Frustrating spins 1/2 on a 6-site fragment of the triangular lattice

All 6 sites have spin s = 1/2. H = Σ J Sᵢ·Sⱼ over 6 bonds:
J = 1 on 1–2, 2–3, 3–5, 4–5, 5–6
J = x on 3–4
As x rises from 0, bound the first point x* at which the ground state's total spin changes.

Bounds are rounded outwards (lower ones down, upper ones up), and the intercepts and slopes of the states' lines are rounded up. Percentages come from the printed bounds.

Write H = A + xB. For x ≤ 0, Lieb–Mattis applies to the sublattices {1,3,4,6} and {2,5}, of spins 4×1/2 = 2 and 2×1/2 = 1, so S = 1. Let E be the lowest energy with S = 1, and F that of the other 3 sectors. Certified diagonalization (<0.1 s) gives, at x = 0:
S | multiplets | energy ≥ | slope ⟨B⟩ ≤
0 | 5 | −1.897 | −0.159
1 | 9 | −2.188 | 0.214
2 | 5 | −0.858 | 0.227
3 | 1 | 1.249 | 0.251

Split B into solvable pieces:
  S₃·S₄ ≥ −(1/2)×(1/2 + 1) = −0.75
So B ≥ −0.75. By Weyl, F ≥ −1.897 − 0.75x while E's state at x = 0 gives E ≤ −2.187 + 0.214x, so x* ≥ 0.29/0.964 ≥ 0.300.

E and F are concave, so they lie above their chords and below their states' lines ⟨A⟩ + x⟨B⟩. The spin holds while one of E's lines is under F's chords, and has changed once one of F's lines is under E's chords. A coarse scan first finds the spin changed at x = 1, so start there.
x = 1: E ≥ −2.016 with line −2.106 + 0.092x, and F ≥ −2.384 (S = 0) with line −1.729 − 0.653x.
  −2.187 + 0.214x minus F's chord is −0.29 at 0 and 0.411 at 1, so x* ≥ 1×0.29/0.701 ≥ 0.41.
  −1.729 − 0.653x minus E's chord is 0.459 at 0 and −0.366 at 1, so x* ≤ 1×0.459/0.825 ≤ 0.56.
x = 0.5: E ≥ −2.088 with line −2.178 + 0.182x, and F ≥ −2.082 (S = 0) with line −1.816 − 0.53x.
  [0, 0.5] is safe: at worst, at 0.5, −2.087 < −2.082.
  −2.178 + 0.182x minus F's chord is −0.005 at 0.5 and 0.388 at 1, so x* ≥ 0.5 + 0.5×0.005/0.393 ≥ 0.5063.
  −1.816 − 0.53x minus E's chord is 0.007 at 0.5 and −0.33 at 1, so x* ≤ 0.5 + 0.5×0.007/0.337 ≤ 0.5104.
x = 0.512: E ≥ −2.0857 with line −2.1779 + 0.1803x, and F ≥ −2.0881 (S = 0) with line −1.8139 − 0.5353x.
  −2.1779 + 0.1803x minus F's chord is −0.00575 at 0.5 and 0.0025136 at 0.512, so x* ≥ 0.5 + 0.012×0.00575/0.0082636 ≥ 0.5083.
  −1.8139 − 0.5353x minus E's chord is 0.00645 at 0.5 and −0.0022736 at 0.512, so x* ≤ 0.5 + 0.012×0.00645/0.0087236 ≤ 0.5089.

So 0.5083 ≤ x* ≤ 0.5089. The width is 0.12% of the lower end, and Weyl's bound reached 59% of that end. To first order in x, S = 0 would cross at (−1.897 + 2.188)/(0.214 + 0.159) ≈ 0.780. Classical spins start to cant near 0.500. Further diagonalization finds a ground state with S = 0 at x = 0.51, 1, 1.5, 2, 3, 5 and 10.